Temple and Schur bounds for Fe₃Cu as a triangle with a dangling site

Sites 1, 2, 4 are Fe³⁺ (s = 5/2); site 3 is Cu²⁺ (s = 1/2). H = Σ J Sᵢ·Sⱼ over 4 bonds (model values, cm⁻¹):
J = 60 on 2–3, 3–4
J = 40 on 1–2, 1–3
Bound E(S), the lowest energy of total spin S, and find the ground state's spin.

Bounds are rounded outwards (lower ones down, upper ones up), and the squared elements w and the terms of Schur's sum are rounded up. Errors and differences come from the printed numbers.

With S(…) summing spins, H is H₀ = 40 S₁·S₂ + 60 S(1,2,4)·S₃ plus V = −20 S₁·S₃. If S(1,2) and S(1,2,4) have spins a and b, H₀ has Kambe's levels ε = 20 a(a+1) − 30 b(b+1) + 30 S(S+1) − 372.5. Also −20 S₁·S₃ ≥ −20×(5/2)×(1/2) = −25.

By Weyl, a sector's nth level is at least its nth ε − 25; ρ is this bound for n = 2. Its first Kambe state has ⟨H⟩ = η ≥ E, where each bond of V adds J × projection factors × the dot product of the groups it joins. V's squared elements w to other states follow from 6j symbols, and only nonzero ones are listed. Temple gives E ≥ η − Σw/(ρ − η) if η < ρ. The Schur complement gives E ≥ L if L < ρ and Σ w/(ε − 25 − L) ≤ η − L.

S = 2, 10 multiplets: (a, b) = (0, 5/2) at ε = −455, (1, 5/2) at −415, (2, 5/2) at −335, (1, 3/2) at −265, …
  η = −455 + 0 = −455, and ρ = −440.
  To (1, 5/2) at −415: w = 20²×49/48 < 408.4
  To (1, 3/2) at −265: w = 20²×7/6 < 466.7
  Temple: E ≥ −455 − 875.1/15 ≥ −513.34, worse than Weyl's −480.
  Schur: L = −470.83 works, as 408.4/30.83 + 466.7/180.83 ≤ 13.247 + 2.581 = 15.828 ≤ 15.83.

S = 3, 11 multiplets: (a, b) = (1, 7/2) at ε = −445, (2, 7/2) at −365, (0, 5/2) at −275, (3, 7/2) at −245, …
  η = −445 − 20×(1/7)×(−9/4) = −3070/7, between −438.572 and −438.571, and ρ = −390.
  To (2, 7/2) at −365: w = 20²×18/49 < 147
  To (0, 5/2) at −275: w = 20²×5/3 < 666.7
  To (1, 5/2) at −235: w = 20²×5/49 < 40.82
  To (2, 5/2) at −155: w = 20²×16/147 < 43.54
  Temple: E ≥ −438.572 − 898.06/48.571 ≥ −457.07.
  Schur: L = −446.14 works, as 147/56.14 + 666.7/146.14 + 40.82/186.14 + 43.54/266.14 ≤ 2.619 + 4.563 + 0.22 + 0.164 = 7.566 ≤ 7.568.

Diagonalization certifies −464.8280 ≤ E(2) ≤ −464.8279. Errors from that upper end, relative to η − E ≈ −455 + 464.8279 = 9.8279, with Schur and Ritz keeping the lowest Kambe states exactly:
  Weyl: ≥ −480 (154%)
  Temple: ≥ −513.34 (494%)
  1 state: ≥ −470.83 (61%), ≤ −455 (100%)
  2 states: ≥ −465.29 (4.7%), ≤ −463.14 (17%)
  3 states: ≥ −465.09 (2.7%), ≤ −463.43 (14%)
  5 states: ≥ −464.8314 (0.036%), ≤ −464.793 (0.36%)
  9 states: ≥ −464.8280 (<0.01%), ≤ −464.8279 (<0.01%)
Second-order perturbation theory, −455 − 408.4/40 − 466.7/190 ≈ −467.67, is too low by 29% of η − E.

For other spins Weyl gives E(4) ≥ −420 from (2, 9/2), E(1) ≥ −410 from (1, 3/2), E(5) ≥ −330 from (3, 11/2), and no less for the rest. So S = 2 is lowest, by between −446.14 + 464.8279 = 18.6879 and −438.571 + 464.828 = 26.257 cm⁻¹.